Temple's inequality by Wick ordering in two dimensions

(a) A particle in two dimensions has H = −∇² + V with V = 2x²y² + y⁴/4 + x²y/2 + x² (ħ²/2m = 1). E₀ is its lowest energy. Enclose E₀ from the mean and variance of H in a Gaussian.
(b) As in (a), with V = 2x²y² + y⁴/4 + x²y/2 + x² + y².
(c) As in (a), with V = 2x²y² + y⁴/4 + x²y/2 + x² + 4y².

Bounds are rounded outwards (lower ones down, upper ones up), and energy variances are rounded up. Gaps and percentages come from the rounded numbers as printed.

(a) The ground state is unchanged by every reversal of coordinates that keeps V; let E₁ be the next such level. With V₀ = 49x²/64 + 49y²/64,
  V − V₀ = (1/4)(y² − 49/32)² + 2(xy + x/8)² + 13x²/64 − 2401/4096
V₀'s first such excited state is the one that grows as y times its Gaussian, at 7/8 + 7/8 + 7/4 = 7/2, so E₁ ≥ 7/2 − 2401/4096 > 29/10 = ρ. If E₁ ≥ ρ, then (H − E₀)(H − ρ) ≥ 0, so a state of mean energy η < ρ and variance σ² gives Temple's bounds η − σ²/(ρ − η) ≤ E₀ ≤ η.

If a Gaussian φ² gives x the variance α, the Wick powers :x²: = x² − α, :x³: = x³ − 3αx and :x⁴: = x⁴ − 6αx² + 3α² are orthogonal, with ⟨(:xⁿ:)²⟩ = n!αⁿ. Mixed powers are their products. In them, the constant term of Hφ/φ is η and the rest gives σ².

Take φ = e^(−x² − y²/2), with variances (1/4, 1/2). Then
  Hφ/φ = 2x²y² + y⁴/4 + x²y/2 − 3x² − y² + 3
    = 2:x²y²: + (1/4):y⁴: + (1/2):x²y: − 2:x²: + (1/4):y²: + (1/8):y: + 35/16
  σ² = 2²(1/16) + (1/4)²(3/2) + (1/2)²(1/16) + 2²(1/8) + (1/4)²(1/2) + (1/8)²(1/2) ≤ 0.899
with 56% of that from :x²:. So η = 35/16 and E₀ ≥ 35/16 − 0.899/(29/10 − 35/16) = 21107/22800 > 0.925.

Take φ = e^(−3x²/4 − 5y²/8), with variances (1/3, 2/5). Then
  Hφ/φ = 2x²y² + y⁴/4 + x²y/2 − 5x²/4 − 25y²/16 + 11/4
    = 2:x²y²: + (1/4):y⁴: + (1/2):x²y: − (9/20):x²: − (71/240):y²: + (1/6):y: + 419/200
  σ² = 2²(16/225) + (1/4)²(384/625) + (1/2)²(4/45) + (9/20)²(2/9) + (71/240)²(8/25) + (1/6)²(2/5) ≤ 0.43
with 66% of that from :x²y²:. So η = 419/200 and E₀ ≥ 419/200 − 0.43/(29/10 − 419/200) = 50259/32200 > 1.560.

So 1.560 ≤ E₀ ≤ 2.095, a gap of 26% of the zero-point energy. Numerically (uncertified) E₀ ≈ 2.0433. On the same scale the lower bounds 0.925 and 1.560 miss it by 55% and 24%, and the upper bounds 2.188 and 2.095 by 7.1% and 2.5%.

(b) With V₀ = 16x²/25 + 36y²/25,
  V − V₀ = (1/4)(y² − 22/25)² + 2(xy + x/8)² + 263x²/800 − 121/625
V₀'s first such excited state is the one that grows as y times its Gaussian, at 4/5 + 6/5 + 12/5 = 22/5, so E₁ ≥ 22/5 − 121/625 > 21/5 = ρ.

Take φ = e^(−x²/2 − y²), with variances (1/2, 1/4). Then
  Hφ/φ = 2x²y² + y⁴/4 + x²y/2 − 3y² + 3
    = 2:x²y²: + (1/4):y⁴: + (1/2):x²y: + (1/2):x²: − (13/8):y²: + (1/4):y: + 163/64
  σ² = 2²(1/16) + (1/4)²(3/32) + (1/2)²(1/8) + (1/2)²(1/2) + (13/8)²(1/8) + (1/4)²(1/4) ≤ 0.758
with 44% of that from :y²:. So η = 163/64 and E₀ ≥ 163/64 − 0.758/(21/5 − 163/64) > 2.088.

Take φ = e^(−3x²/4 − 3y²/4), with variances (1/3, 1/3). Then
  Hφ/φ = 2x²y² + y⁴/4 + x²y/2 − 5x²/4 − 5y²/4 + 3
    = 2:x²y²: + (1/4):y⁴: + (1/2):x²y: − (7/12):x²: − (1/12):y²: + (1/6):y: + 89/36
  σ² = 2²(4/81) + (1/4)²(8/27) + (1/2)²(2/27) + (7/12)²(2/9) + (1/12)²(2/9) + (1/6)²(1/3) ≤ 0.321
with 62% of that from :x²y²:. So η = 89/36 and E₀ ≥ 89/36 − 0.321/(21/5 − 89/36) > 2.286.

So 2.286 ≤ E₀ ≤ 2.473, a gap of 7.7% of the zero-point energy. Numerically (uncertified) E₀ ≈ 2.4322. On the same scale the lower bounds 2.088 and 2.286 miss it by 14% and 6.0%, and the upper bounds 2.547 and 2.473 by 4.7% and 1.7%.

(c) With V₀ = 81x²/100 + 4y²,
  V − V₀ = y⁴/4 + 2(xy + x/8)² + 127x²/800
V₀'s first such excited state is the one that grows as x² times its Gaussian, at 9/10 + 2 + 9/5 + 9/5 = 13/2, so E₁ ≥ 13/2 = ρ.

Take φ = e^(−x²/2 − y²), with variances (1/2, 1/4). Then
  Hφ/φ = 2x²y² + y⁴/4 + x²y/2 + 3
    = 2:x²y²: + (1/4):y⁴: + (1/2):x²y: + (1/2):x²: + (11/8):y²: + (1/4):y: + 211/64
  σ² = 2²(1/16) + (1/4)²(3/32) + (1/2)²(1/8) + (1/2)²(1/2) + (11/8)²(1/8) + (1/4)²(1/4) ≤ 0.665
with 38% of that from :x²y²:. So η = 211/64 and E₀ ≥ 211/64 − 0.665/(13/2 − 211/64) > 3.089.

Take φ = e^(−5x²/8 − 9y²/8), with variances (2/5, 2/9). Then
  Hφ/φ = 2x²y² + y⁴/4 + x²y/2 − 9x²/16 − 17y²/16 + 7/2
    = 2:x²y²: + (1/4):y⁴: + (1/2):x²y: − (17/144):x²: + (17/240):y²: + (1/5):y: + 1757/540
  σ² = 2²(64/2025) + (1/4)²(128/2187) + (1/2)²(16/225) + (17/144)²(8/25) + (17/240)²(8/81) + (1/5)²(2/9) ≤ 0.162
with 78% of that from :x²y²:. So η = 1757/540 and E₀ ≥ 1757/540 − 0.162/(13/2 − 1757/540) > 3.203.

So 3.203 ≤ E₀ ≤ 3.254, a gap of 1.6% of the zero-point energy. Numerically (uncertified) E₀ ≈ 3.2408. On the same scale the lower bounds 3.089 and 3.203 miss it by 4.7% and 1.2%, and the upper bounds 3.297 and 3.254 by 1.7% and 0.41%.